Free energy of a spin-1 Heisenberg cluster on a wheel of 5 spokes

Quantum spins a, b, c, d, e, f of size 1 have H = ΣJ S·S′ = a·b + a·c + a·d + a·e + a·f + 2 (b·c + b·f + c·d + d·e + e·f). With ħ and Boltzmann's constant 1, bound F = −T ln Z at T = 4.

Bounds are rounded outwards (lower ones down, upper ones up), and the gaps between them come from the printed numbers.

There are 3⁶ = 729 states. With X = S(S + 1) = 2, the means mₙ of Hⁿ over them are m₁ = 0, m₂ = ΣJ²XX′/3 = (5×2² + 5×4×2²)/3 = 100/3 and, with five triangles, abc, abf, acd, ade and aef, m₃ = (2/3)ΣΠ(JX) − ΣJ³XX′/6 = (2/3)(5×16) − 180/6 = 70/3. Exact integer traces give the next ones as 27800/9, 235310/27, 3851480/9, 189969850/81.

Adding angular momenta, a·(b + c + d + e + f) ≥ −6, 2 c·(b + d) ≥ −6, 2 f·(b + e) ≥ −6 and 2 d·e ≥ −4, so H ≥ −22. Parallel spins give the ceiling 15.

Z/729 is the mean over the spectrum of φ(x) = exp(−(1/4)x), whose derivatives alternate in sign. A Gauss, Radau or Lobatto rule replaces the spectrum by a few weighted nodes with the same first K moments. It fixes none, one or both of those two ends as nodes, and the others are the roots of an orthogonal polynomial. By Hermite's remainder it overestimates Z if it has a node at −22, and otherwise underestimates it.
K = 2: Radau gives (25/388) φ(−22) + (363/388) φ(50/33) ≈ 15.766 + 0.641, so F ≥ −37.558.
   Radau gives (27/31) φ(−20/9) + (4/31) φ(15) ≈ 1.518 + 0.003, so F ≤ −28.044.
K = 3: Lobatto gives 0.026031 φ(−22) + 0.8848 φ(−77/89) + 0.08921 φ(15) ≈ 6.370 + 1.098 + 0.002, so F ≥ −34.411.
   Gauss, from the roots of 30x² − 21x − 1000, gives 0.530255 φ(−5.43410) + 0.4697 φ(6.134) ≈ 2.0629 + 0.1014, so F ≤ −29.455.
K = 4: Radau, from the roots of 20973x² − 72936x − 610835, gives 0.007920 φ(−22) + 0.6328 φ(−3.931) + 0.3593 φ(7.409) ≈ 1.938 + 1.691 + 0.056, so F ≥ −31.584.
   Radau, from the roots of 3261x² + 13605x − 73394, gives 0.34565 φ(−7.2685) + 0.61351 φ(3.0965) + 0.040844 φ(15) ≈ 2.127 + 0.283 + 0.001, so F ≤ −29.886.
K = 5: Lobatto, from the roots of 904215x² + 1914503x − 21958206, gives 0.002736 φ(−22) + 0.42516 φ(−6.0990) + 0.5380 φ(3.982) + 0.03406 φ(15) ≈ 0.6695 + 1.9532 + 0.1988 + 0.0008, so F ≥ −30.517.
   Gauss, from the roots of x³ − 2.9444x² − 90.606x + 74.812, gives 0.23097 φ(−8.6011) + 0.63166 φ(0.81022) + 0.1374 φ(10.74) ≈ 1.9834 + 0.5158 + 0.0094, so F ≤ −30.045.
K = 6: Radau, from the roots of x³ − 5.89303x² − 80.3513x + 160.692, gives 0.0010724 φ(−22) + 0.29860 φ(−7.5559) + 0.59838 φ(1.8305) + 0.1019 φ(11.62) ≈ 0.2624 + 1.9745 + 0.3786 + 0.0056, so F ≥ −30.222.
   Radau, from the roots of x³ + 5.0848x² − 57.108x − 105.90, gives 0.14452 φ(−9.8069) + 0.52816 φ(−1.6853) + 0.3029 φ(6.407) + 0.024442 φ(15) ≈ 1.6776 + 0.8049 + 0.0610 + 0.0006, so F ≤ −30.101.

Twenty traces took 0.3 s. Gaps are relative to −T ln 729 − F, which is 3.75 at the last row's midpoint, and K = 11 is skipped.
K | F ≥ | F ≤ | gap
6 | −30.222 | −30.101 | 3.2%
7 | −30.135 | −30.113 | 0.59%
8 | −30.1214 | −30.1167 | 0.13%
9 | −30.11781 | −30.11720 | 0.016%
10 | −30.11745 | −30.11733 | 0.0032%
12 | −30.1173478 | −30.1173458 | 5.3×10⁻⁵%
For the lower bound at K = 6, the bond-by-bond floor −30 gives −30.373, and the floor −13.14 from a certified diagonalization gives −30.139.

The susceptibility has χT = tr M²e^(−H/T)/Z, with M = ΣSᶻ. The same rules bound that trace, on the spectrum weighted by M², and it is divided by the opposite bound on Z. The mean of M² over all states is ΣX/3 = 4, that of M²H is (2/9)ΣJXX′ = 40/3, and higher powers of H give 4900/27, 41000/27, 1783100/81, 20577400/81. With K = 12:
T | F ≥ | F ≤ | χT ≥ | χT ≤
16 | −106.491 | −106.490 | 3.256 | 3.257
8 | −54.735 | −54.734 | 2.672 | 2.673
4 | −30.118 | −30.117 | 1.869 | 1.870
2 | −19.476 | −19.473 | 1.094 | 1.098
1 | −16.14 | −15.43 | 0.29 | 2.14